Frustrating spins 5/2 on a tetrahedron with a dangling site

All 5 sites have spin s = 5/2. H = Σ J Sᵢ·Sⱼ over 7 bonds:
J = 2 on 4–5
J = 1 on 1–2, 1–3, 2–4, 3–4
J = x on 1–4, 2–3
As x rises from 0, bound the first point x* at which the ground state's total spin changes.

Bounds are rounded outwards (lower ones down, upper ones up), and the intercepts and slopes of the states' lines are rounded up. Percentages come from the printed bounds.

Write H = A + xB. For x ≤ 0, Lieb–Mattis applies to the sublattices {1,4} and {2,3,5}, of spins 2×5/2 = 5 and 3×5/2 = 15/2, so S = 5/2. Let E be the lowest energy with S = 5/2, and F that of the other 12 sectors. Certified diagonalization (<0.1 s) gives, at x = 0:
S | multiplets | energy ≥ | slope ⟨B⟩ ≤
1/2 | 45 | −34.706 | 11.443
3/2 | 84 | −39.071 | 11.767
5/2 | 111 | −43.315 | 12.135
7/2 | 120 | −40.426 | 11.522
9/2 | 115 | −36.606 | 10.824
11/2 | 100 | −31.795 | 10.071
The 7 sectors left out have energy ≥ −25.924.

Split B into solvable pieces:
  S₁·S₄ ≥ −(5/2)×(5/2 + 1) = −8.75
  S₂·S₃ ≥ −(5/2)×(5/2 + 1) = −8.75
So B ≥ −8.75 − 8.75 = −17.5. By Weyl, F ≥ −40.426 − 17.5x while E's state at x = 0 gives E ≤ −43.314 + 12.135x, so x* ≥ 2.888/29.635 ≥ 0.0974.

E and F are concave, so they lie above their chords and below their states' lines ⟨A⟩ + x⟨B⟩. The spin holds while one of E's lines is under F's chords, and has changed once one of F's lines is under E's chords. A coarse scan first finds the spin changed at x = 1, so start there.
x = 1: E ≥ −31.513 with line −15.896 − 15.615x, and F ≥ −31.763 (S = 3/2) with line −18.136 − 13.625x.
  −43.314 + 12.135x minus F's chord is −2.888 at 0 and 0.584 at 1, so x* ≥ 1×2.888/3.472 ≥ 0.83.
  −18.136 − 13.625x minus E's chord is 25.179 at 0 and −0.248 at 1, so x* ≤ 1×25.179/25.427 ≤ 1.00.
x = 0.9: E ≥ −32.64 with line −42.876 + 11.375x, and F ≥ −32.33 (S = 3/2) with line −37.616 + 5.875x.
  [0, 0.9] is safe: at worst, at 0.9, −32.638 < −32.330.
  −42.876 + 11.375x minus F's chord is −0.3085 at 0.9 and 0.262 at 1, so x* ≥ 0.9 + 0.1×0.3085/0.5705 ≥ 0.9540.
  −37.616 + 5.875x minus E's chord is 0.3115 at 0.9 and −0.228 at 1, so x* ≤ 0.9 + 0.1×0.3115/0.5395 ≤ 0.9578.
x = 0.96: E ≥ −31.9606 with line −42.7598 + 11.2493x, and F ≥ −31.9842 (S = 3/2) with line −37.3938 + 5.6352x.
  −42.7598 + 11.2493x minus F's chord is −0.30543 at 0.9 and 0.023728 at 0.96, so x* ≥ 0.9 + 0.06×0.30543/0.329158 ≥ 0.9556.
  −37.3938 + 5.6352x minus E's chord is 0.31788 at 0.9 and −0.023408 at 0.96, so x* ≤ 0.9 + 0.06×0.31788/0.341288 ≤ 0.9559.

So 0.9556 ≤ x* ≤ 0.9559. The width is 0.031% of the lower end, and Weyl's bound reached 10% of that end. To first order in x, S = 7/2 would cross at (−40.426 + 43.315)/(12.135 − 11.522) ≈ 4.71. Classical spins start to cant near 1.00. Further diagonalization finds a ground state with S = 3/2 at x = 0.958 and 1; S = 5/2 at x = 1.5, 2, 3, 5 and 10.